A conformal image of the disc, of degree 5 and with twofold symmetry

The region is the image of |z| < 1 under f = z + z³/3 + z⁵/5. Bound the lowest eigenvalue λ of the continuum −∇² with a hard wall.

Bounds are rounded outwards (lower ones down, upper ones up). Gaps and percentages come from the printed bounds.

Here f′ = 1 + z² + z⁴. As (1 − z²)f′ = 1 − z⁶ has a positive real part, f is close-to-convex and so one-to-one (Kaplan). Pulled back to the disc, with z = r exp(iθ), the problem is −∇²ψ = λ|f′|²ψ. The area is π(1 + 1/3 + 1/5) ≤ 1.53334π, so with j = 2.4048255…, Faber–Krahn gives λ ≥ j²/1.53334 ≥ 3.771. The trial state 1 − r² gives λ ≤ 1/(1/6 + 1/60 + 1/210) ≤ 5.317. The torsion function solves −∇²w₁ = |f′|² term by term:

source | term of w₁ | ∫source×w₁/π
1 | (1 − r²)/4 | 37/240
r⁴ | (1 − r⁶)/36 | 119/4320
r⁸ | (1 − r¹⁰)/100 | 0.01142
2r² × cos 2θ | (r² − r⁴)/6 × cos 2θ | 7/360
2r⁶ × cos 2θ | (r² − r⁸)/30 × cos 2θ | 29/3600
2r⁴ × cos 4θ | (r⁴ − r⁶)/10 × cos 4θ | 1/300

The last column adds up to m₁ ≤ 0.22397. The disc with the same torsional rigidity πm₁ has a lower level (Kohler-Jobin), so λ ≥ j²/√(8m₁) ≥ 4.3204. Iterate −∇²wₙ₊₁ = |f′|²wₙ exactly, with mₙ = ∫|f′|²wₙ/π and m₀ = area/π. Then wₙ has the energy m₂ₙ₋₁/m₂ₙ, an upper bound, and the variance m₂ₙ₋₂/m₂ₙ − (m₂ₙ₋₁/m₂ₙ)². From below, Payne–Rayner's (∫ψ)² ≥ (4π/λ)∫ψ² gives λ²ⁿ⁺¹ ≥ 4/m₂ₙ, and Temple can use λ₂ ≥ 7.54, twice Faber–Krahn's bound (Krahn–Szegő).

n | m₂ₙ₋₁ | m₂ₙ | variance | Payne–Rayner | Temple | upper | Temple's gap/upper | time so far
1 | 0.223963 | 0.0437691 | 8.85 | 4.5043 | 1.464 | 5.117 | 71% | 2 ms
2 | 0.00885423 | 0.00180441 | 0.178 | 4.6681 | 4.839 | 4.907 | 1.4% | 7 ms
3 | 0.000368475 | 7.52941×10⁻⁵ | 0.0155 | 4.7319 | 4.8879 | 4.89381 | 0.12% | 20 ms

The best mixtures of the first two, three and four iterates put λ in [4.857, 4.898], [4.89134, 4.89223] and [4.892179, 4.892183]. Against the last upper bound, Faber–Krahn is 23% too low, and Kohler-Jobin 12%.